Certified correlations of the spin-½ Heisenberg J₁–J₂ chain with a Dzyaloshinskii–Moriya term and a three-spin term

Each site n ∈ ℤ has a spin Sₙ of length ½ (ħ = 1), and

H = Σₙ [Sₙ·Sₙ₊₁ + 2 (Sₙ·Sₙ₊₂ + SˣₙSᶻₙ₊₁Sˣₙ₊₂ + SʸₙSᶻₙ₊₁Sʸₙ₊₂) + SᶻₙSˣₙ₊₁ − SˣₙSᶻₙ₊₁].

Bound the mean of O = SˣₙSᶻₙ₊₁Sˣₙ₊₂ + SʸₙSᶻₙ₊₁Sʸₙ₊₂, averaged over n, in every ground state, and then other correlations.

Bounds, including those on probabilities, are rounded outwards (lower ones down, upper ones up). Widths and probabilities come from the printed bounds.

The spectrum of O runs from −0.25 to 0.25. A matrix-product state of bond dimension χ = 48 has energy at most U = −1.0997 per site. A ground state of H is a trial state for H + tΣₙO, so if that operator's energy is at least L(t), then t⟨O⟩ ≥ L(t) − U.

Averaged over translations, any state's density matrix on S₁…S₆ has equal marginals on its first and last five spins. Minimizing the energy over all such matrices, at round values of t picked with hindsight from the optimization below, gives:

t | L(t) | ⟨O⟩
−5 | −1.226 | ≤ 0.026
−2 | −1.139 | ≤ 0.020
−1 | −1.145 | ≤ 0.046
1 | −1.226 | ≥ −0.127
2 | −1.305 | ≥ −0.103
5 | −1.678 | ≥ −0.116

With t optimized for each side, and shown rounded, the interval closes as follows. Each row rests on separate certificates, which are not printed. Widths are fractions of the operator's spectral range.

cluster | L(0) | best t (lower, upper) | ⟨O⟩ | width | time
S₁S₂S₃ | −1.587 | 4.4, −5.25 | −0.232 to 0.104 | 67% | 0.02 s
S₁…S₄ | −1.572 | 2.5, −6.19 | −0.213 to 0.077 | 58% | 0.03 s
S₁…S₅ | −1.198 | 2.6, −3.3 | −0.106 to 0.024 | 26% | 0.04 s
S₁…S₆ | −1.172 | 2.56, −3.0 | −0.101 to 0.016 | 23% | 0.2 s

Without any U, S₁…S₆ allows −0.177 to 0.177; with U = −0.751 (χ = 1), −0.174 to 0.093; with U = −0.941 (χ = 2), −0.148 to 0.057; with U = −1.074 (χ = 4), −0.111 to 0.024; with U = −1.0914 (χ = 8), −0.104 to 0.018.

The same method bounds other means. The last two columns, from the density matrix that gives L(0) and from the trial state, are uncertified.

operator | spectral range | proved on S₁…S₆ | width | at L(0) | trial state
Sₙ·Sₙ₊₁ | 1 | −0.149 to 0.015 | 16% | −0.050 | −0.050
Sₙ·Sₙ₊₂ | 1 | −0.490 to −0.307 | 18% | −0.419 | −0.380
SᶻₙSˣₙ₊₁ − SˣₙSᶻₙ₊₁ | 1 | −0.308 to −0.045 | 26% | −0.206 | −0.212
SˣₙSᶻₙ₊₁Sˣₙ₊₂ + SʸₙSᶻₙ₊₁Sʸₙ₊₂ | 0.5 | −0.101 to 0.016 | 23% | −0.039 | −0.039
SˣₙSˣₙ₊₁ | 0.5 | −0.047 to 0.019 | 13% | −0.012 | −0.013
SᶻₙSᶻₙ₊₁ | 0.5 | −0.047 to 0.020 | 13% | −0.012 | −0.011
SʸₙSʸₙ₊₁ | 0.5 | −0.073 to 0.012 | 17% | −0.026 | −0.026
SˣₙSˣₙ₊₂ | 0.5 | −0.195 to −0.096 | 20% | −0.147 | −0.136
SᶻₙSᶻₙ₊₂ | 0.5 | −0.203 to −0.111 | 18% | −0.160 | −0.147

These averages over n have consequences. The spins Sₙ and Sₙ₊₂ are entangled for at least some n, as −0.307 < −0.25, the limit for separable states, and form a singlet with mean probability 55.7 to 74.0%. The signs of ⟨Sₙ·Sₙ₊₁⟩, ⟨SˣₙSᶻₙ₊₁Sˣₙ₊₂ + SʸₙSᶻₙ₊₁Sʸₙ₊₂⟩, ⟨SˣₙSˣₙ₊₁⟩, ⟨SᶻₙSᶻₙ₊₁⟩ and ⟨SʸₙSʸₙ₊₁⟩ stay open.